Raising a lower bound with T1 and T2 operators, a few at a time: 6 electrons in 5 orbitals of the molecule N=CN=NO with its C–N3–N4–O dihedral at 65°

The molecule CH₃N₃O (SMILES N=CN=NO, with its heavy atoms numbered from the left), turned about its N3–N4 bond so that the dihedral C–N3–N4–O is 65° (from 0°). Bond lengths in Å: C–N3 1.39; N3–N4 1.22. We keep 6 electrons in 5 localized RHF/6-31G orbitals, and freeze the other 32. Filled in the mean field: 1 = σ(C–N3), 2 = sp(N4), 3 = π(N3–N4). Empty: 4 = π*(N3–N4), 5 = σ*(C–N3).

Let a_p and b_p remove an up and a down electron from orbital p, and E_pq = a_p†a_q + b_p†b_q. Then H = Σ h_pq E_pq + ½ Σ (pq|rs) (E_pq E_rs − δ_qr E_ps) is defined by these rounded integrals, with h_pq = h_qp and (pq|rs) = (qp|rs) = (rs|pq). Any others are set to zero. That can drop small repulsion integrals, apart from their mean field, which we add to h. With that and the rounding, this H is only a model of the active space. Energies are in millihartree.
h11 = −3223, h22 = −2849, h33 = −2835, h44 = −2549, h55 = −1951, h12 = 78, h13 = −1, h14 = 25, h15 = 328, h23 = 73, h24 = −8, h25 = 10, h34 = 2, h35 = 32, h45 = 28
(11|11) = 757, (11|22) = 281, (11|33) = 479, (11|44) = 410, (11|55) = 682, (22|22) = 817, (22|33) = 417, (22|44) = 546, (22|55) = 263, (33|33) = 539, (33|44) = 504, (33|55) = 443, (44|44) = 567, (44|55) = 379, (55|55) = 675
(12|12) = 3, (13|13) = 39, (14|14) = 28, (15|15) = 163, (23|23) = 25, (24|24) = 58, (25|25) = 6, (34|34) = 150, (35|35) = 19, (45|45) = 14
(11|12) = −4, (11|13) = 26, (11|14) = −57, (11|15) = −56, (11|23) = −3, (11|24) = 6, (11|25) = 22, (11|34) = 111, (11|35) = −21, (11|45) = 14, (22|12) = −3, (22|13) = −32, (22|14) = 32, (22|15) = −43, (22|23) = −4, (22|24) = −4, (22|25) = −44, (22|34) = −149, (22|35) = 6, (22|45) = 9, (33|12) = −10, (33|13) = 13, (33|14) = 4, (33|15) = −103, (33|23) = −11, (33|24) = 2, (33|34) = 54, (33|35) = −12, (33|45) = 10, (44|12) = −8, (44|13) = −15, (44|14) = 14, (44|15) = −86, (44|23) = −8, (44|24) = 3, (44|25) = −15, (44|34) = −49, (44|45) = 14, (55|13) = 22, (55|14) = −49, (55|15) = −14, (55|23) = −2, (55|24) = 4, (55|25) = 23, (55|34) = 104, (55|35) = −16, (55|45) = 10
(12|13) = 2, (12|15) = 11, (12|23) = −4, (12|24) = 8, (12|34) = −3, (12|45) = −2, (13|14) = 16, (13|15) = −10, (13|24) = −3, (13|25) = 3, (13|34) = 31, (13|35) = −20, (13|45) = −15, (14|15) = 2, (14|24) = −5, (14|25) = −6, (14|34) = −20, (14|35) = −11, (14|45) = −14, (15|25) = 4, (15|34) = −46, (15|35) = 9, (15|45) = −20, (23|24) = −36, (23|34) = 4, (23|45) = 2, (24|34) = −7, (24|35) = 2, (25|34) = 16, (34|35) = −11, (34|45) = 3, (35|45) = 12

E₀ is the lowest energy of this finite-basis H for 6 electrons with total spin 0. ⟨H⟩ is linear in the moments γ_pq = ⟨E_pq⟩ and Γ(pq|rs) = ⟨E_pq E_rs⟩ − δ_qr γ_ps, the spin-free one- and two-electron reduced density matrices (RDMs). As H is real, we can take the state to be real, with γ_pq = γ_qp and Γ(pq|rs) = Γ(rs|pq) = Γ(qp|sr). Minimizing ⟨H⟩ over all values of the moments that meet a chosen set of necessary conditions is a semidefinite program, and gives a lower bound (the variational 2-RDM method, or bootstrap).

Our operators are the excitations E_pq, the triplet excitations M_pq = √6 b_p†a_q, the singlet pairs S_pq = b_q a_p + b_p a_q, the triplet pairs T_pq = √6 a_q a_p, the hole pairs S† and T†, and c_p = √2 a_p and c†. The square roots only clear fractions. Averaging a state over all directions of its spin leaves γ and Γ unchanged, so we always do so, for trial states too. Then γ and Γ determine the averages of our operators' products, through ⟨a_p†a_q⟩ = γ_pq/2, ⟨a_p†b_r†b_s a_q⟩ = [2Γ(pq|rs) + Γ(ps|rq)]/6 and ⟨a_p†a_r†a_s a_q⟩ = [Γ(pq|rs) − Γ(ps|rq)]/6, and the same with a and b exchanged.

The N-representability conditions that we impose are:
- Sum rules, two for the number of electrons and one for the total spin: Σ γ_pp = 6, Σ_r Γ(pq|rr) = 5γ_pq and Σ_r Γ(pr|rq) = −γ_pq.
- The square O†O has ⟨O†O⟩ ≥ 0 for every real combination O of the operators in a chosen basis, so that their moment matrix ⟨A†B⟩ is positive semidefinite. It has a block for each type of operator, and the constant 1 counts as type E. Complete blocks give the P (S, T), Q (S†, T†) and G (E, M) conditions.

For a cubic operator O, the three-body terms cancel in the anticommutator {O†, O} = O†O + OO†, which we take as its square. So ⟨{O†, O}⟩ ≥ 0 is one more condition on the same moments (Erdahl). Cubic operators in the basis get blocks of their own, with entries ⟨{A†, B}⟩. The blocks Ec and Ma hold the products E_pq c_r (spin 1/2) and M_pq a_r (spin 3/2), and if complete they give the T2 condition. Sc and Ta hold S_pq c_r (spin 1/2) and T_pq a_r (spin 3/2), and give T1. Not all are independent, as S_pq c_r + S_qr c_p + S_rp c_q = 0.

This H is small enough to diagonalize, so we do that first. To make a trial state, we take the main kets of the exact lowest state, and optimize and round their amplitudes. This trial state, which we don't normalize, gives an upper bound. In its kets, pq creates the singlet pair a_p†b_q† + a_q†b_p†, and pp creates a_p†b_p†.
ψ = 1000|11 22 33⟩ − 192|11 22 44⟩ − 70|22 33 55⟩ − 54|11 33 44⟩ − 36|11 22 34⟩ + 23|11 22 45⟩ − 18|13 22 44⟩ + 15|22 44 55⟩ − 12|13 22 45⟩ + 11|15 22 34⟩ − 11|22 33 44⟩ − 9|11 22 55⟩ − 9|11 25 34⟩ − 7|11 24 33⟩ − 7|14 22 33⟩ + 6|11 22 35⟩ + 6|11 25 33⟩ + 6|13 22 55⟩ + 5|12 33 55⟩ + 5|14 25 33⟩ + 4|11 23 44⟩ + 4|33 44 55⟩ + 3|11 33 45⟩ − 3|12 33 44⟩ + 3|14 22 55⟩ + 3|15 22 44⟩ − 2|11 33 55⟩ − 2|15 33 44⟩ + 2|22 33 45⟩ + 2|22 34 55⟩ − 2|22 35 44⟩ + |15 24 33⟩
Its energy is U ≈ −11175.984, and its correlation energy, counted from its first ket, is 49. The orbitals hold 1.99, 1.99, 1.92, 0.08 and 0.01 electrons, each rounded separately. By the gap we mean U minus the lower bound, and by a gain or loss a rise or fall of the lower bound. We also use E₀ to judge our progress and decide when to stop.

We start with every linear and quadratic operator in the basis. The bound is then −11177.688.

At each step we look for single operators or small groups that would rule out the current minimizer, and shortlist them, mainly by cheap estimates that use ψ. We try each candidate by solving again, and keep the one that raises the bound most per operator. Those that we show or work through are picked afterwards: the winner, and a sample that favours large gains and violations. Choices are made before rounding, and ties or very near ties are broken arbitrarily. Gains, losses and computed bounds follow from the rounded gaps, so a very small gain or loss shows as zero. Moments, matrix entries, weights and other diagnostics are each rounded from unrounded values, so they can disagree in the last digits, or show as zero when small. Numbers are computed in floating point unless they are called proved. Proved bounds are rounded outwards, and the windows between them come from the printed numbers, as do percentages. By the minimizer we mean the optimal moments, taken near their analytic centre if they aren't unique.

In tables, O combines the new operators, and perhaps some already in the basis, so that its square has a negative average at the minimizer.

Steps 1 and 2, showing only what we keep:
step | gap | add | O | ⟨{O†, O}⟩ | in ψ | gain
1 | 1.704 | M11a4, M13a5, M31a5, M33a4, M54a5 | M33a4 + 0.7 M31a5 + 0.7 M54a5 − 0.5 M11a4 + 0.2 M13a5 | −0.014 | 0.0054 | 0.340
2 | 1.364 | M43a5 | M54a5 + 0.7 M31a5 + 0.7 M33a4 − 0.2 M43a5 | −0.0035 | 0.0055 | 0.169

The dual solution is a certificate: it writes ⟨H⟩ as the bound plus nonnegative terms, such as weighted squares. A term's slack is its value in ψ, so the slacks add up to the gap and show where the bound, or ψ, falls short. In a tight certificate, an operator's square can therefore have a large weight only if the operator nearly annihilates ψ. A certificate's split into squares isn't unique, so squares that we quote in different places can come from different splits. If a square averages to −v at the minimizer, forcing it up to zero should raise the bound by about kv²/2, where k is its stiffness. A new operator often gains more than that, since it allows other squares too. One extra solve gives the stiffness of every square: 1/k = gᵀ(∇²Φ)⁻¹g, where g is the gradient of that average with respect to the independent moments, and Φ = −μ Σ log det is the interior-point solver's barrier, summed over the blocks and scalar inequalities, at the central path's point with μ = gap/200.

Step 3. The gap is 1.195. We try 45 candidates, and show 8.
Terms with most slack, taking at most one from each block: the square of E11 + 0.99 E55 + 0.85 E34 − 2.02 + … with weight 160 has 0.29; the square of M31a5 + 0.87 M33a4 + 0.61 M54a5 − 0.5 M11a4 + … with weight 54 has 0.16.
The off-diagonal moments that lower the minimizer's energy most, relative to ψ, are Γ(15|33) = 0.003 (−0.002 in ψ; coefficient −206 in ⟨H⟩, counting every term with this moment), Γ(22|25) = 0.021 (0.013 in ψ; coefficient −88 in ⟨H⟩) and Γ(11|34) = −0.1133 (−0.1104 in ψ; coefficient 222 in ⟨H⟩).
add | lowest eigenvector of the enlarged matrix | eigenvalue −v | eigenvector's square in ψ | k | kv²/2 | gain
M31a3 | 0.6 M33a4 − 0.6 M11a4 + 0.4 M31a5 − 0.3 M31a3 + … | −0.00054 | 0.0019 | 18000 | 0.003 | 0.006
M33a5 | 0.6 M33a4 − 0.5 M11a4 − 0.4 M33a5 + 0.4 M31a5 + … | −0.0012 | 0.0017 | 17000 | 0.012 | 0.025
M41a2 | 0.7 M31a5 − 0.5 M11a4 + 0.4 M33a4 − 0.013 M41a2 + … | −0.00087 | 0.0014 | 110000 | 0.042 | 0.075
M41a3 | 0.8 M11a4 − 0.5 M33a4 + 0.4 M31a5 + 0.03 M41a3 + … | −0.0017 | 0.0015 | 5600 | 0.008 | 0.009
M41a5 | 0.7 M41a5 + 0.5 M11a4 + 0.4 M54a5 − 0.1 M13a5 + … | −0.0061 | 0.0016 | 3200 | 0.060 | 0.053
M51a3 | 0.6 M11a4 − 0.6 M31a5 − 0.5 M33a4 + 0.019 M51a3 + … | −0.0014 | 0.0012 | 49000 | 0.048 | 0.074
M52a4 | 0.6 M31a5 + 0.5 M33a4 + 0.5 M54a5 + 0.03 M52a4 + … | −0.00016 | 0.0013 | 520000 | 0.007 | 0.012
S15c3, S45c1, S55c1 | 0.8 S55c1 + 0.5 S45c1 − 0.3 S15c3 | −0.0027 | 0.0016 | 8100 | 0.030 | 0.023
We keep M41a2, which takes two electrons from σ(C–N3) and sp(N4) and puts one into π*(N3–N4). The new certificate has M41a2 in the square of M31a5 + 0.8 M33a4 + 0.61 M54a5 − 0.52 M11a4 − 0.013 M41a2 + …, with weight 59, and its cross terms with M41a2 supply −2.4 of the coefficient −10 of Γ(14|24) in ⟨H⟩.

Step 4. The gap is 1.120. We try 44 candidates, and show 7.
The minimizer has γ55 = 0.0147 (0.0133 in ψ) and Γ(11|45) = −0.0201 (−0.0183 in ψ; coefficient 28 in ⟨H⟩). For A = S55c1 and B = S45c1,
⟨{A†, A}⟩ = 8 − 4γ11 − 8γ55 + 4Γ(11|55) + 4Γ(55|55) = 0.0034
⟨{A†, B}⟩ = −4γ45 + 2Γ(11|45) + 4Γ(45|55) = −0.0077, ⟨{B†, B}⟩ = 4 − 2γ11 − 2γ44 − 2γ55 + Γ(11|44) + Γ(11|55) + 2Γ(44|55) + 2Γ(45|54) = 0.0103
So O = A + 0.6B has ⟨{O†, O}⟩ = −0.0021, against 0.0025 in ψ.
Adding S45c1 and S55c1 would give the enlarged matrix the lowest eigenvalue −0.0016, whose eigenvector's square has stiffness 7500, which suggests a gain of 0.010. They gain 0.009, though neither helps alone.
Other candidates:
add | eigenvector | −v | in ψ | k | kv²/2 | gain
M41a3 | 0.7 M11a4 + 0.5 M31a5 − 0.5 M33a4 + 0.03 M41a3 + … | −0.0024 | 0.0013 | 4900 | 0.014 | 0.011
M41a4 | 0.7 M11a4 − 0.5 M33a4 − 0.4 M41a4 − 0.2 M13a5 + … | −0.0014 | 0.0027 | 5600 | 0.005 | 0.008
M41a5 | 0.7 M41a5 + 0.5 M11a4 + 0.4 M54a5 − 0.1 M13a5 + … | −0.0057 | 0.0017 | 3400 | 0.055 | 0.036
M51a3 | 0.6 M11a4 − 0.6 M31a5 − 0.5 M33a4 + 0.02 M51a3 + … | −0.0016 | 0.0010 | 44000 | 0.056 | 0.084
M52a3 | 0.6 M31a5 + 0.5 M54a5 + 0.4 M33a4 − 0.006 M52a3 + … | −0.00016 | 0.00079 | 460000 | 0.006 | 0.013
S13c5, S45c1, S55c1 | 0.8 S55c1 + 0.5 S45c1 + 0.2 S13c5 | −0.0020 | 0.0016 | 7800 | 0.016 | 0.013
We keep M51a3, which takes two electrons from σ(C–N3) and π(N3–N4) and puts one into σ*(C–N3).

Step 5. The gap is 1.036. We try 45 candidates, and show 4.
Gains from some candidates: M22a5 → 0.039; M33a5 → 0.037; M41a5 → 0.038; S34c5, S45c1 and S55c1 → 0.003.
A larger group can help where its members can't. So when progress is slow, we may also add many of a block's operators at once, and repeatedly drop those that the certificate needs least. Of the groups along the way that are small enough for one step (never over 14) and keep over 15% of the gain that the pruning starts with, we take the one that gains most per operator. Blocks that are hardly violated or lack fewer than four operators are left out. A dash means that the operators added gain too little to be worth pruning, or that pruning left no such group. In block Ec the pruning starts from only 64 of the missing operators.
block | lowest eigenvalue if complete | missing operators | gain from all | group left by pruning | its gain | per operator
Ec | −0.010 | 125 | 0.988 | – | – | –
Ma | −0.012 | 42 | 0.863 | M11a5, M14a5, M21a3, M21a4, M21a5, M31a4, M41a3, M41a5, M44a5, M51a5 | 0.430 | 0.043
Sc | −0.011 | 50 | 0.693 | S14c5, S22c3, S24c1, S33c1, S35c1, S44c3, S44c5, S45c1, S55c2, S55c3 | 0.134 | 0.013
We keep M11a5, M14a5, M21a3, M21a4, M21a5, M31a4, M41a3, M41a5, M44a5 and M51a5.

Step 6. The gap is 0.606. We try 31 candidates, and show 11.
Terms with most slack: the square of E34 + 0.52 E11 + 0.48 E55 − 1.18 + … with weight 173 has 0.14; the square of M11a5 + 0.64 M31a5 + 0.5 M33a4 − 0.34 M51a5 + … with weight 49 has 0.06; the square of T24† + 0.99 T34† − 0.7 T15† − 0.22 T23† + … with weight 59 has 0.05.
The minimizer has Γ(11|25) = 0.035 (0.025 in ψ; coefficient 44 in ⟨H⟩). For A = M21a3, B = M31a5, C = M31a2 and D = M41a3,
⟨{A†, A}⟩ = 3γ22 − 2Γ(11|22) + Γ(11|33) − Γ(12|21) − Γ(13|31) − 2Γ(22|33) − Γ(23|32) = 0.01675
⟨{A†, B}⟩ = −3Γ(23|53) = −0.00169, ⟨{B†, B}⟩ = 3γ33 − 2Γ(11|33) + Γ(11|55) − Γ(13|31) − Γ(15|51) − 2Γ(33|55) − Γ(35|53) = 0.0057
⟨{A†, C}⟩ = −3Γ(23|23) = −0.06152, ⟨{B†, C}⟩ = Γ(11|25) − Γ(12|51) − Γ(23|35) − 2Γ(25|33) = 0.0076, ⟨{C†, C}⟩ = 3γ33 + Γ(11|22) − 2Γ(11|33) − Γ(12|21) − Γ(13|31) − 2Γ(22|33) − Γ(23|32) = 0.2321
⟨{A†, D}⟩ = 3γ24 − 2Γ(11|24) − Γ(12|41) − Γ(23|34) − 2Γ(24|33) = 0.044, ⟨{B†, D}⟩ = −3Γ(34|35) = −0.134, ⟨{C†, D}⟩ = −3Γ(23|43) = 0.009, ⟨{D†, D}⟩ = 3γ44 + Γ(11|33) − 2Γ(11|44) − Γ(13|31) − Γ(14|41) − 2Γ(33|44) − Γ(34|43) = 5.71
So O = A − 0.5B + 0.3C − 0.02D has ⟨{O†, O}⟩ = −0.00070, against 0.0040 in ψ.
Adding M31a2 would give eigenvalue −0.0025 and stiffness 4800, so we expect 0.015. It gains 0.027.
Gains from other candidates: M11a3 → 0.017; M12a5 → 0.021; M23a5 → 0.023; M31a3 → 0.003; M32a3 → 0.012; M41a4 → 0.008; M42a3 → 0.016; M42a4 → 0.003; M42a5 → 0.002; M51a4 → 0.022.
We keep M31a2, which takes two electrons from σ(C–N3) and sp(N4) and puts one into π(N3–N4).

Step 7. The gap is 0.579. We try 36 candidates, and show 9.
add | eigenvector | −v | in ψ | k | kv²/2 | gain
M11a3, M33a5 | 0.5 M11a3 − 0.4 M33a5 + 0.3 M11a5 − 0.3 M11a4 + … | −0.0020 | 0.00078 | 13000 | 0.026 | 0.041
M11a3, M33a5, M41a4 | 0.5 M11a3 − 0.4 M33a5 − 0.4 M41a4 + 0.3 M21a5 + … | −0.0027 | 0.00080 | 11000 | 0.040 | 0.078
M11a3, M41a4, M53a5 | 0.5 M11a3 − 0.5 M41a4 + 0.3 M33a4 + 0.3 M21a5 + … | −0.0023 | 0.00091 | 9900 | 0.026 | 0.082
M12a5 | 0.6 M44a5 + 0.5 M21a5 + 0.3 M11a5 + 0.1 M12a5 + … | −0.00065 | 0.0011 | 140000 | 0.030 | 0.027
M22a5 | 0.6 M31a5 + 0.5 M22a5 + 0.3 M21a5 + 0.3 M41a5 + … | −0.00067 | 0.00040 | 39000 | 0.009 | 0.024
M23a4 | 0.7 M44a5 − 0.3 M33a4 + 0.3 M21a5 + 0.2 M23a4 + … | −0.00066 | 0.00070 | 97000 | 0.021 | 0.027
M24a5 | 0.5 M44a5 − 0.5 M31a5 + 0.4 M21a3 + 0.009 M24a5 + … | −0.00031 | 0.0011 | 45000 | 0.002 | 0.012
M31a3 | 0.6 M31a3 + 0.5 M21a5 + 0.4 M21a3 − 0.2 M51a5 + … | −0.0014 | 0.0015 | 5000 | 0.005 | 0.009
M51a2 | 0.5 M11a5 + 0.4 M44a5 + 0.4 M31a5 − 0.008 M51a2 + … | −0.00030 | 0.00075 | 140000 | 0.006 | 0.014
We keep M11a3, M41a4 and M53a5. To see why M41a4 and M41a3 go together, note that M41a4|11 22 34⟩ = M41a3|11 22 33⟩. These kets have amplitudes −36 and 1000 in ψ, so they cancel in M41a4 + 0.036 M41a3. Its square averages to 0.010 in ψ, against 0.018 for M41a4 alone. The new certificate has M41a4 in the square of M41a4 − 0.86 M11a3 − 0.77 M44a5 − 0.34 M33a4 + …, with weight 29, and its cross terms with M41a4 supply 39 of the coefficient 62 of Γ(13|34) in ⟨H⟩.

Step 8. The gap is 0.497. We try 32 candidates, and show 8.
add | eigenvector | −v | in ψ | k | kv²/2 | gain
M12a5 | 0.5 M31a5 + 0.4 M44a5 + 0.4 M11a5 + 0.1 M12a5 + … | −0.00040 | 0.00060 | 190000 | 0.015 | 0.023
M12a5, M23a4, M33a5 | 0.5 M33a5 − 0.4 M21a5 − 0.4 M44a5 − 0.3 M31a4 + … | −0.0014 | 0.00073 | 30000 | 0.029 | 0.059
M22a5 | 0.6 M31a5 + 0.4 M11a5 + 0.4 M22a5 + 0.3 M21a5 + … | −0.00051 | 0.00030 | 64000 | 0.008 | 0.017
M23a4, M33a5, M53a4 | 0.5 M33a5 − 0.4 M44a5 − 0.3 M31a4 − 0.3 M21a5 + … | −0.0016 | 0.0011 | 19000 | 0.024 | 0.048
M23a5 | 0.7 M21a5 + 0.4 M44a5 + 0.3 M21a3 + 0.1 M23a5 + … | −0.0013 | 0.0011 | 29000 | 0.025 | 0.025
M32a4 | 0.7 M44a5 − 0.6 M33a4 − 0.2 M21a3 − 0.05 M32a4 + … | −0.00046 | 0.00034 | 200000 | 0.021 | 0.021
M32a5 | 0.6 M21a5 + 0.4 M33a4 + 0.4 M21a3 − 0.2 M32a5 + … | −0.00083 | 0.0013 | 36000 | 0.012 | 0.017
M33a5 | 0.6 M33a5 − 0.5 M31a5 − 0.3 M21a5 − 0.3 M31a4 + … | −0.00082 | 0.00075 | 32000 | 0.011 | 0.017
We keep M23a5, which takes two electrons from π(N3–N4) and σ*(C–N3) and puts one into sp(N4).

Step 9. The gap is 0.472. We try 32 candidates, and show 9.
Slack in each block or other part of the certificate, leaving out any that rounds to zero: E 0.158, M 0.022, S 0.015, S† 0.044, T† 0.060, Ma 0.173.
add | eigenvector | −v | in ψ | k | kv²/2 | gain
M11a2 | 0.5 M53a5 − 0.4 M21a5 − 0.4 M41a4 − 0.2 M11a2 + … | −0.00015 | 0.00093 | 130000 | 0.001 | 0.003
M12a5 | 0.6 M21a5 + 0.5 M11a5 + 0.4 M44a5 + 0.1 M12a5 + … | −0.00039 | 0.00042 | 200000 | 0.015 | 0.024
M21a2 | 0.6 M51a5 + 0.4 M21a2 + 0.3 M11a3 + 0.3 M53a5 + … | −0.00044 | 0.00045 | 74000 | 0.007 | 0.011
M32a4 | 0.7 M44a5 − 0.5 M33a4 + 0.2 M21a5 − 0.05 M32a4 + … | −0.00043 | 0.00025 | 250000 | 0.023 | 0.021
M32a5 | 0.6 M44a5 − 0.5 M33a4 + 0.4 M32a5 − 0.2 M54a5 + … | −0.00086 | 0.00044 | 56000 | 0.021 | 0.034
M33a5 | 0.5 M33a5 − 0.5 M31a5 − 0.3 M11a5 − 0.3 M31a4 + … | −0.00061 | 0.00064 | 44000 | 0.008 | 0.014
M34a5 | 0.5 M41a4 + 0.5 M21a5 + 0.3 M21a3 + 0.04 M34a5 + … | −0.00073 | 0.0011 | 110000 | 0.029 | 0.023
M42a3 | 0.7 M44a5 − 0.4 M33a4 + 0.3 M21a5 − 0.009 M42a3 + … | −0.00044 | 0.00030 | 270000 | 0.026 | 0.021
M53a4 | 0.5 M44a5 − 0.4 M41a4 − 0.3 M33a4 + 0.1 M53a4 + … | −0.00036 | 0.0010 | 100000 | 0.006 | 0.013
We keep M32a5, which takes two electrons from sp(N4) and σ*(C–N3) and puts one into π(N3–N4). Since M32a5 takes an electron from the nearly empty σ*(C–N3), and its adjoint puts an electron into the nearly full sp(N4), both nearly annihilate ψ, and its square averages to only 0.025 there. The new certificate has M32a5 in the square of M44a5 − 0.43 M41a4 + 0.37 M32a5 + 0.34 M11a3 + …, with weight 36.

Step 10. The gap is 0.438. We try 30 candidates, and show 10.
Terms with most slack: the square of E34 − 0.84 E15 − 0.39 E14 − 0.94 + … with weight 124 has 0.09; the square of M11a5 + 0.59 M21a5 + 0.57 M33a4 + 0.56 M31a5 + … with weight 41 has 0.05; the square of T24† + 0.64 T34† − 0.53 T15† − 0.37 T23† + … with weight 74 has 0.035.
add | eigenvector | −v | in ψ | k | kv²/2 | gain
M12a5 | 0.6 M11a5 + 0.5 M21a5 + 0.4 M31a5 + 0.1 M12a5 + … | −0.00048 | 0.00054 | 120000 | 0.014 | 0.027
M21a2 | 0.6 M51a5 + 0.4 M21a2 − 0.3 M21a3 + 0.3 M53a5 + … | −0.00046 | 0.00051 | 69000 | 0.007 | 0.011
M22a3 | 0.5 M53a5 − 0.3 M22a3 − 0.3 M44a5 + 0.3 M33a4 + … | −0.00023 | 0.00059 | 190000 | 0.005 | 0.007
M22a5 | 0.6 M31a5 + 0.5 M11a5 + 0.4 M22a5 + 0.2 M21a5 + … | −0.00044 | 0.00027 | 76000 | 0.007 | 0.016
M34a5 | 0.5 M21a5 + 0.5 M41a4 + 0.3 M44a5 + 0.04 M34a5 + … | −0.00070 | 0.00089 | 96000 | 0.024 | 0.019
M34a5, M42a5, M51a4 | 0.5 M41a4 − 0.5 M51a5 − 0.3 M43a5 + 0.3 M44a5 + … | −0.0018 | 0.0010 | 31000 | 0.050 | 0.073
M34a5, M51a4 | 0.6 M41a4 − 0.4 M51a5 − 0.3 M43a5 + 0.3 M44a5 + … | −0.0014 | 0.00092 | 36000 | 0.035 | 0.055
M42a4 | 0.6 M33a4 − 0.6 M11a4 − 0.3 M11a5 − 0.1 M42a4 + … | −0.00011 | 0.00022 | 260000 | 0.002 | 0.004
M51a4 | 0.8 M41a5 − 0.3 M41a4 + 0.3 M33a4 + 0.09 M51a4 + … | −0.00043 | 0.00073 | 90000 | 0.008 | 0.022
M52a5 | 0.5 M44a5 + 0.5 M21a5 − 0.4 M53a5 + 0.2 M52a5 + … | −0.00016 | 0.00063 | 160000 | 0.002 | 0.004
We keep M34a5 and M51a4. Note that (M43a5)†|11 22 44⟩ = −(M34a5)†|11 22 33⟩. These kets have amplitudes −192 and 1000 in ψ, so they cancel in the adjoint of M43a5 − 0.19 M34a5. Its square averages to 0.029 in ψ, against 0.24 for M43a5 alone.

Step 11. The gap is 0.383. We try 28 candidates, and show 6.
add | eigenvector | −v | in ψ | k | kv²/2 | gain
M12a5 | 0.6 M11a5 + 0.4 M21a5 − 0.3 M11a4 + 0.1 M12a5 + … | −0.00052 | 0.00044 | 120000 | 0.016 | 0.025
M21a2 | 0.7 M51a5 + 0.4 M21a2 − 0.3 M21a3 + 0.2 M43a5 + … | −0.00040 | 0.00033 | 100000 | 0.008 | 0.014
M31a3 | 0.6 M31a3 + 0.4 M41a4 − 0.4 M51a5 + 0.4 M21a3 + … | −0.00053 | 0.00042 | 51000 | 0.007 | 0.014
M32a3 | 0.6 M33a4 − 0.5 M44a5 − 0.4 M11a4 + 0.2 M32a3 + … | −0.00022 | 0.00026 | 160000 | 0.004 | 0.007
M42a3 | 0.7 M44a5 − 0.4 M41a5 − 0.3 M51a5 − 0.01 M42a3 + … | −0.00027 | 0.00038 | 260000 | 0.009 | 0.010
M53a4 | 0.6 M44a5 − 0.5 M33a4 − 0.3 M11a4 + 0.1 M53a4 + … | −0.00015 | 0.00043 | 200000 | 0.002 | 0.005
We keep M12a5, which takes two electrons from sp(N4) and σ*(C–N3) and puts one into σ(C–N3). Since M12a5 puts an electron into the nearly full σ(C–N3), and its adjoint puts an electron into the nearly full sp(N4), both nearly annihilate ψ, and its square averages to only 0.047 there.

Step 12. The gap is 0.358. We try 27 candidates, and show 8.
add | eigenvector | −v | in ψ | k | kv²/2 | gain
M21a2 | 0.7 M51a5 + 0.4 M21a2 − 0.3 M21a3 + 0.2 M43a5 + … | −0.00038 | 0.00031 | 110000 | 0.008 | 0.013
M24a5 | 0.5 M44a5 + 0.5 M21a5 − 0.3 M51a5 − 0.01 M24a5 + … | −0.00023 | 0.00041 | 260000 | 0.007 | 0.013
M31a3 | 0.6 M31a3 − 0.5 M51a5 + 0.4 M21a3 + 0.4 M41a4 + … | −0.00054 | 0.00048 | 46000 | 0.007 | 0.013
M33a5 | 0.5 M33a5 − 0.5 M21a5 − 0.4 M31a5 − 0.3 M11a5 + … | −0.00040 | 0.00025 | 68000 | 0.005 | 0.012
M42a3 | 0.7 M44a5 + 0.4 M21a5 − 0.3 M33a4 − 0.012 M42a3 + … | −0.00036 | 0.00024 | 190000 | 0.012 | 0.014
M42a4 | 0.5 M44a5 + 0.5 M11a4 − 0.4 M33a4 + 0.1 M42a4 + … | −0.00012 | 0.00032 | 160000 | 0.001 | 0.003
M42a5 | 0.6 M41a5 − 0.4 M44a5 + 0.4 M51a5 + 0.1 M42a5 + … | −0.00034 | 0.00038 | 170000 | 0.010 | 0.016
M52a5 | 0.6 M51a5 + 0.4 M11a5 + 0.3 M54a5 − 0.2 M52a5 + … | −0.00030 | 0.00062 | 93000 | 0.004 | 0.009
We keep M42a5, which takes two electrons from sp(N4) and σ*(C–N3) and puts one into π*(N3–N4).

Step 13. The gap is 0.342. We try 27 candidates, and show 9.
add | eigenvector | −v | in ψ | k | kv²/2 | gain
M11a2 | 0.7 M51a5 + 0.3 M11a5 − 0.3 M11a2 − 0.3 M41a4 + … | −0.00041 | 0.00054 | 93000 | 0.008 | 0.010
M13a4 | 0.6 M11a5 − 0.4 M51a5 + 0.4 M21a5 + 0.1 M13a4 + … | −0.000026 | 0.00052 | 1100000 | <0.001 | 0.001
M21a2 | 0.8 M51a5 + 0.4 M21a2 − 0.3 M21a3 + 0.2 M43a5 + … | −0.00038 | 0.00032 | 130000 | 0.009 | 0.015
M23a4 | 0.5 M44a5 − 0.4 M11a3 − 0.4 M33a4 + 0.2 M23a4 + … | −0.00031 | 0.00024 | 88000 | 0.004 | 0.010
M31a3 | 0.6 M31a3 − 0.5 M51a5 + 0.4 M41a4 + 0.4 M21a3 + … | −0.00054 | 0.00047 | 57000 | 0.008 | 0.015
M32a4, M42a3 | 0.6 M54a5 + 0.5 M33a4 + 0.4 M32a4 + 0.4 M44a5 + … | −0.00057 | 0.00026 | 97000 | 0.016 | 0.033
M42a4, M52a5 | 0.5 M51a5 − 0.4 M52a5 + 0.4 M33a4 + 0.3 M11a5 + … | −0.00067 | 0.00036 | 83000 | 0.019 | 0.030
M51a2 | 0.7 M21a5 − 0.4 M51a5 + 0.2 M41a4 + 0.013 M51a2 + … | −0.00027 | 0.00062 | 190000 | 0.007 | 0.010
M52a3 | 0.7 M54a5 + 0.4 M44a5 + 0.3 M33a4 − 0.01 M52a3 + … | −0.00031 | 0.00021 | 170000 | 0.008 | 0.012
We keep M32a4 and M42a3. Note that M32a4|11 22 44⟩ = −M42a3|11 22 33⟩. These kets have amplitudes −192 and 1000 in ψ, so they cancel in M32a4 − 0.19 M42a3. Its square averages to 0.0065 in ψ, against 0.22 for M32a4 alone.

Step 14. The gap is 0.309. We try 24 candidates, and show 8.
Terms with most slack: the square of E15 − 0.78 E34 − 0.27 E25 + 0.62 + … with weight 160 has 0.07; the square of M11a5 + 0.71 M21a5 + 0.6 M41a4 − 0.58 M44a5 + … with weight 18 has 0.039; the square of S33† + 0.41 S34† + 0.33 S23† − 0.33 S24† + … with weight 72 has 0.021.
add | eigenvector | −v | in ψ | k | kv²/2 | gain
M12a3 | 0.7 M11a4 − 0.4 M11a3 − 0.2 M33a4 − 0.08 M12a3 + … | −0.00011 | 0.00028 | 300000 | 0.002 | 0.003
M22a5 | 0.5 M31a5 + 0.5 M22a5 + 0.5 M21a5 + 0.4 M11a5 + … | −0.00039 | 0.00021 | 87000 | 0.007 | 0.019
M33a5 | 0.6 M33a5 − 0.5 M21a5 − 0.3 M31a5 − 0.3 M31a4 + … | −0.00069 | 0.00029 | 39000 | 0.009 | 0.019
M42a4 | 0.6 M54a5 + 0.4 M11a4 − 0.4 M41a4 + 0.2 M42a4 + … | −0.00027 | 0.00054 | 70000 | 0.003 | 0.006
M42a4, M52a5 | 0.5 M52a5 − 0.4 M51a5 + 0.4 M42a4 − 0.3 M11a5 + … | −0.00056 | 0.00032 | 68000 | 0.011 | 0.026
M42a4, M52a5, M53a4 | 0.5 M52a5 + 0.4 M42a4 + 0.3 M11a4 − 0.3 M51a5 + … | −0.00075 | 0.00030 | 60000 | 0.017 | 0.043
M52a5 | 0.6 M51a5 + 0.4 M11a5 + 0.4 M54a5 − 0.3 M52a5 + … | −0.00031 | 0.00053 | 83000 | 0.004 | 0.007
M53a4 | 0.7 M44a5 − 0.3 M33a4 − 0.3 M54a5 + 0.1 M53a4 + … | −0.00016 | 0.00054 | 190000 | 0.002 | 0.005
We keep M22a5, which takes two electrons from sp(N4) and σ*(C–N3) and puts one into sp(N4). The new certificate has M22a5 in the square of M44a5 + 0.8 M11a5 + 0.64 M21a5 + 0.35 M22a5 + …, with weight 59.

Steps 15 to 22, showing only what we keep:
step | gap | add | O | ⟨{O†, O}⟩ | in ψ | gain
15 | 0.290 | M23a4 | (no short one found with round coefficients and a sizeable violation) | – | – | 0.013
16 | 0.277 | M24a5 | (no short one found with round coefficients and a sizeable violation) | – | – | 0.014
17 | 0.263 | M12a4 | (no short one found with round coefficients and a sizeable violation) | – | – | 0.011
18 | 0.252 | M32a3 | (no short one found with round coefficients and a sizeable violation) | – | – | 0.008
19 | 0.244 | M11a2 | (no short one found with round coefficients and a sizeable violation) | – | – | 0.014
20 | 0.230 | M53a4 | (no short one found with round coefficients and a sizeable violation) | – | – | 0.011
21 | 0.219 | M21a2 | (no short one found with round coefficients and a sizeable violation) | – | – | 0.010
22 | 0.209 | M52a4 | (no short one found with round coefficients and a sizeable violation) | – | – | 0.006

Step 23. The gap is 0.203. We try 9 candidates, and show 4.
Terms with most slack: the square of E15 − 0.17 E34 + 0.11 E14 + 0.24 + … with weight 519 has 0.044; the square of M44a5 − 0.38 M41a4 + 0.38 M32a4 + 0.36 M11a2 + … with weight 73 has 0.034; the square of M34 − 0.66 M24 − 0.66 M15 − 0.54 M25 + … with weight 24 has 0.015.
Gains from some candidates: M22a3 → 0.004; M43a4 → 0.004; M51a2 → 0.004; M52a3 → 0.006.
We again add many operators at once and prune them. In block Ec the pruning starts from only 64 of the missing operators.
block | lowest eigenvalue if complete | missing operators | gain from all | group left by pruning | its gain | per operator
Ec | −0.00079 | 125 | 0.155 | – | – | –
Ma | −0.00026 | 11 | 0.030 | M12a3, M43a4, M51a2, M52a3 | 0.023 | 0.0058
Sc | −0.0010 | 50 | 0.056 | – | – | –
We keep M12a3, M43a4, M51a2 and M52a3.

Steps 24 and 25, showing only what we keep:
step | gap | add | O | ⟨{O†, O}⟩ | in ψ | gain
24 | 0.180 | M42a4 | (no short one found with round coefficients and a sizeable violation) | – | – | 0.005
25 | 0.175 | M13a4 | (no short one found with round coefficients and a sizeable violation) | – | – | 0.002

At steps 1 and 25 we also tried adding many operators at once and pruning them, but got no better small group. With 45 operators added, the bound is −11176.157 and the gap is 0.173. We stop here, because we find no single operator or small group that rules out the minimizer. Adding many operators at once and pruning them gives no useful small group either.

To judge what completing one block would gain, we can add up kv²/2 over the negative eigenvectors that it would have at the last minimizer:
block | lowest eigenvalue | Σ kv²/2 | gain
Ec | −0.00065 | 0.25 | 0.126
Ma | 0 | 0 | 0.000
Sc | −0.00087 | 0.043 | 0.039
Ta | 0 | 0 | 0.000
Completing every cubic block would leave a gap of 0.047.

To see which of the first 18 choices still matter, we take each out of the final basis in turn:
operators | gain when added | loss if removed now
M11a4, M13a5, M31a5, M33a4, M54a5 | 0.340 | 0.131
M43a5 | 0.169 | 0.009
M41a2 | 0.075 | 0.014
M51a3 | 0.084 | 0.022
M11a5, M14a5, M21a3, M21a4, M21a5, M31a4, M41a3, M41a5, M44a5, M51a5 | 0.430 | 0.408
M31a2 | 0.027 | 0.009
M11a3, M41a4, M53a5 | 0.082 | 0.027
M23a5 | 0.025 | 0.023
M32a5 | 0.034 | 0.003
M34a5, M51a4 | 0.055 | 0.038
M12a5 | 0.025 | 0.011
M42a5 | 0.016 | 0.011
M32a4, M42a3 | 0.033 | 0.041
M22a5 | 0.019 | 0.013
M23a4 | 0.013 | 0.009
M24a5 | 0.014 | 0.005
M12a4 | 0.011 | 0.006
M32a3 | 0.008 | 0.021

The sum-of-squares certificate for the conditions that we chose, rounded to rational numbers and verified in exact arithmetic, proves E₀ ≥ −11176.157. These are some of its main squares:
weight | operator | slack
113 | M51a5 + 0.48 M41a4 − 0.42 M11a2 + 0.39 M32a3 + … | 0.010
88 | M44a5 + 0.69 M21a5 + 0.54 M11a5 + 0.38 M31a5 + … | 0.017
59 | M41a5 − 0.69 M31a5 + 0.48 M11a5 − 0.39 M23a4 + … | 0.005
39 | M11a4 + 0.66 M54a5 + 0.6 M43a4 − 0.54 M11a3 + … | 0.016
38 | M32a4 − 0.49 M31a5 − 0.46 M53a5 + 0.43 M33a4 + … | 0.012
37 | M11a5 + 0.47 M21a5 + 0.45 M31a5 + 0.44 M33a4 + … | 0.008

With the trial state, we have proved −11176.157 ≤ E₀ ≤ −11175.983, a window of 0.174, or 0.36% of ψ's correlation energy. Our earlier diagonalization gave E₀ ≈ −11176.024, so the lower bound is off by 0.133 and the upper by 0.041.